Weighted clusters for the spin-1/2 ring-exchange model on the triangular kagome lattice, J = (0.3, 1), K = 0.3

Spins 1/2 sit on the infinite triangular kagome lattice (a kagome lattice with a small triangle set into each triangle). Its 2D cell has nine sites (A1 to A3, B1 to B6), and B5(0,−1) is B5 shifted by (0,−1) cells. Each cell's 18 bonds form two symmetry classes:
class 1, J₁ = 0.3: A1–B1, A1–B3, A1–B5(0,−1), A1–B6(0,−1), A2–B1, A2–B2, A2–B4, A2–B5, A3–B2, A3–B3, A3–B4(−1,0), A3–B6(−1,0) (making a connected net)
class 2, J₂ = 1: B1–B2, B1–B3, B2–B3, B4–B5, B4–B6, B5–B6 (making triangles)
H = Σ J Sᵢ·Sⱼ + K Σ R counts each bond once, with K = 0.3 and ħ = 1. Each cell has a term R on the rings A1–B1–B2–B3, A1–B5(0,−1)–B4(0,−1)–B6(0,−1), A2–B1–B3–B2, A2–B4–B6–B5, A3–B2–B1–B3 and A3–B4(−1,0)–B5(−1,0)–B6(−1,0). It is the cyclic permutation of the four spins plus its inverse. Bound the ground-state energy per site, e.

Bounds are rounded outwards (lower ones down, upper ones up). Unless stated otherwise, gaps and percentages come from the printed numbers.

Let c₁, c₂ be the means of ⟨S·S⟩ over each class and r that of ⟨R⟩ over the rings. Then e = 0.4 c₁ + (2/3)c₂ + 0.2 r. One bond has S·S = −3/4, 1/4 at total spin 0, 1, with levels −0.225, 0.075 in class 1; −0.75, 0.25 in class 2. R lies between −2 and 2. Term by term, e ≥ −(4/3) × 0.225 − (2/3) × 0.75 − (2/3) × 0.6 = −1.2000.

Any state bounds e from above. These repeat a unit along the given cell vectors, perhaps with commuting or disjoint gates on top, so that interval arithmetic can evaluate them on the infinite lattice.
optimized unit | repeated by | e ≤
27 unentangled spins | (1,1) (1,−2) | −0.1370
one 15-site and one 12-site cluster | (1,1) (1,−2) | −0.4406
one 14-site and one 13-site cluster joined by five 4-site gates | (1,0) (1,−3) | −0.4586

For Anderson's cluster bound, spread one cell's total couplings, 3.6 for c₁, 6 for c₂ and 1.8 for r, over the matching terms in a cluster, to make an operator W. Averaged over its symmetry copies, ⟨W⟩ = 9e in the ground state, so e ≥ λ/9 for its lowest eigenvalue λ. The weights can be tuned, and other terms added with weights that cancel over equivalent places, since neither changes that average. These are six of 42 clusters tried with tuned weights, each the best trade-off of bound and simplicity in its size range, except IV, picked as a weaker contrast:
I, B1 with two of its four neighbours and one further site: B1, B2, B3, A3
II, A1 with its four neighbours and three further sites: A1, B1, B3, B5(0,−1), B6(0,−1), B2, B4(0,−1), A2(0,−1)
III, B1 with its four neighbours and six further sites: B1, B2, B3, A1, A2, B4, B6(0,−1), B5, B5(0,−1), B6, B4(0,−1)
IV, A1 with its four neighbours and six further sites: A1, B1, B3, B5(0,−1), B6(0,−1), B2, B4(0,−1), A2, A3, A2(0,−1), A3(1,−1)
V, B1 with its four neighbours and seven further sites: B1, B2, B3, A3, A1, A2, B4, B6(0,−1), B5, B5(0,−1), B6, B4(0,−1)
VI, A1 with its four neighbours and ten further sites: A1, B1, B3, B5(0,−1), B6(0,−1), B2, B4(0,−1), A2, A3, A2(0,−1), A3(1,−1), B4, B2(0,−1), B4(−1,0), B2(1,−1)

The table has certified lower bounds on e, with the number of free weights in brackets. The gap is from a row's best bound to the best trial state's energy, relative to 0.5086, that state's depth below the infinite-temperature energy 0.05.
cluster | sites | bonds by class | equal weights | tuned weights | added pair terms | added four-site terms | gap | seconds
I | 4 | 2+3 | −0.5667 | −0.5604 (1) | none free | none free | 20% | <0.1
II | 8 | 6+6 | −0.5173 | −0.4911 (12) | −0.4843 (19) | −0.4824 (97) | 4.7% | 0.6
III | 11 | 8+9 | −0.4919 | −0.4837 (8) | −0.4821 (14) | −0.4795 (86) | 4.1% | 7
IV | 11 | 12+6 | −0.5217 | −0.4856 (4) | −0.4792 (6) | −0.4740 (21) | 3.0% | 0.8
V | 12 | 10+9 | −0.5093 | −0.4816 (10) | −0.4768 (21) | not run | 3.6% | 1
VI | 15 | 16+6 | −0.5301 | −0.4856 (5) | −0.4790 (12) | not run | 4.0% | 30
On IV, tuned weights close 57% of the gap from −0.5217, added pair terms 10% and added four-site terms 8.2%. The 11 sites of IV beat the 15 of VI by 0.005.

Number the sites of V from 1 to 12. Each row's terms share its weight evenly.
for | terms | equal weight | mean in a ground state of that W | tuned weight
c₁ | 1–5, 1–6 | 0.72 | −0.145 | 1.62
c₁ | 2–4, 3–4 | 0.72 | −0.163 | 0.48
c₁ | 2–6, 3–5 | 0.72 | −0.147 | 1.77
c₁ | 5–8, 6–7 | 0.72 | −0.031 | −0.13
c₁ | 5–10, 6–9 | 0.72 | −0.031 | −0.14
c₂ | 1–2, 1–3 | 4/3 | −0.116 | 4.77
c₂ | 2–3 | 2/3 | −0.186 | 2.36
c₂ | 7–9, 8–10 | 4/3 | 0.250 | −0.19
c₂ | 7–11, 8–12 | 4/3 | −0.448 | −0.47
c₂ | 9–11, 10–12 | 4/3 | −0.448 | −0.47
r | 4–2–1–3 | 0.36 | −1.987 | 0.06
r | 5–1–2–3, 6–1–3–2 | 0.72 | −1.738 | 0.96
r | 5–10–12–8, 6–7–11–9 | 0.72 | −1.534 | 0.78
Equal weights let c₂ be −0.448 on 7–11 but 0.250 on the equivalent 7–9. Tuning gives these two terms the weights −0.24 and −0.095, and both means become −0.211 in a mixture of the tuned W's lowest states. For total Sᶻ = 0, 1, 2, 3, 4, W's lowest levels are −4.3357, −4.3332, −4.2723, −3.9946, −3.0750, and no other sector goes below the least of them. With these rounded weights, interval Cholesky factorization proves W ≥ −4.3358, so e ≥ −0.4818. The table's −0.4816 comes from a separate certificate, with the weights tuned to seven decimals.

That optimum still tells apart operators that the lattice makes equivalent. Added terms equalize the sets (a), (b) and (c) in turn, each the best of up to four tried, using six of the eleven further free weights.
set | added terms | mean just before its turn | weight
(a) | S·S on 1–4 | −0.240 | −0.493
(a) | S·S on 2–5, 3–6 | −0.174 | −0.16
(a) | S·S on 5–12, 6–11 | −0.132 | 0.653
(b) | S·S on 1–11, 1–12 | −0.041 | −0.012
(b) | S·S on 2–8, 3–7 | −0.031 | −0.061
(b) | S·S on 2–10, 3–9 | −0.031 | −0.061
(b) | S·S on 2–11, 3–12 | −0.010 | 0.134
(c) | S·S on 4–11, 4–12 | −0.023 | −0.031
(c) | S·S on 5–11, 6–12 | 0.051 | 0.031
The 13 earlier weights are now 1.333, 0.643, 1.38, 0.122, 0.122, 4.695, 2.52, −0.521, −0.347, −0.347, 0.157, 0.954, 0.689. With this rounding, W ≥ −4.2938, so e ≥ −0.4771, a gain of 0.0047. With unrounded weights, the three steps bring 94%, 3% and 3% of the gain. The table's −0.4768 comes from a separate certificate, with all 21 free weights tuned to seven decimals.

The best lower bound is the table's entry for IV with added four-site terms, whose certificate isn't printed. So −0.4740 ≤ e ≤ −0.4586, which is 0.3216 to 0.3370 below the unentangled state's −0.1370. Diagonalizing 18 sites with periods (1,0) (1,−2) gives an uncertified −0.4718.
uncertified mean | optimum of cluster IV | best trial state | difference × coefficient in e
c₁ | −0.0396 | −0.0447 | −0.0020
c₂ | −0.2102 | −0.2068 | 0.0023
r | −1.5901 | −1.5146 | 0.0151
The last column adds up to 0.0154, which is cluster IV's gap.

Retuning cluster V, without added terms, at other values of K gives these bounds, beside its uncertified means:
K | e ≥ | c₁ | c₂ | r
−0.3 | −0.3999 | −0.22 | −0.25 | 0.74
−0.1 | −0.3024 | −0.22 | −0.25 | 0.72
0.1 | −0.2700 | −0.08 | −0.21 | −1.50
0.5 | −0.6969 | −0.04 | −0.21 | −1.62
0.7 | −0.9127 | −0.04 | −0.21 | −1.62
1.1 | −1.3446 | −0.04 | −0.21 | −1.62
Used as a trial state at another K, the original ground state has energy e + ((2/3)r)(K − 0.3), which can't be below that row's bound. Since e ≤ −0.4586, K = 1.1 gives r ≥ (−1.3446 + 0.4586)/(8/15) ≥ −1.662 and K = 0.1 gives r ≤ (−0.2700 + 0.4586)/(−2/15) ≤ −1.414.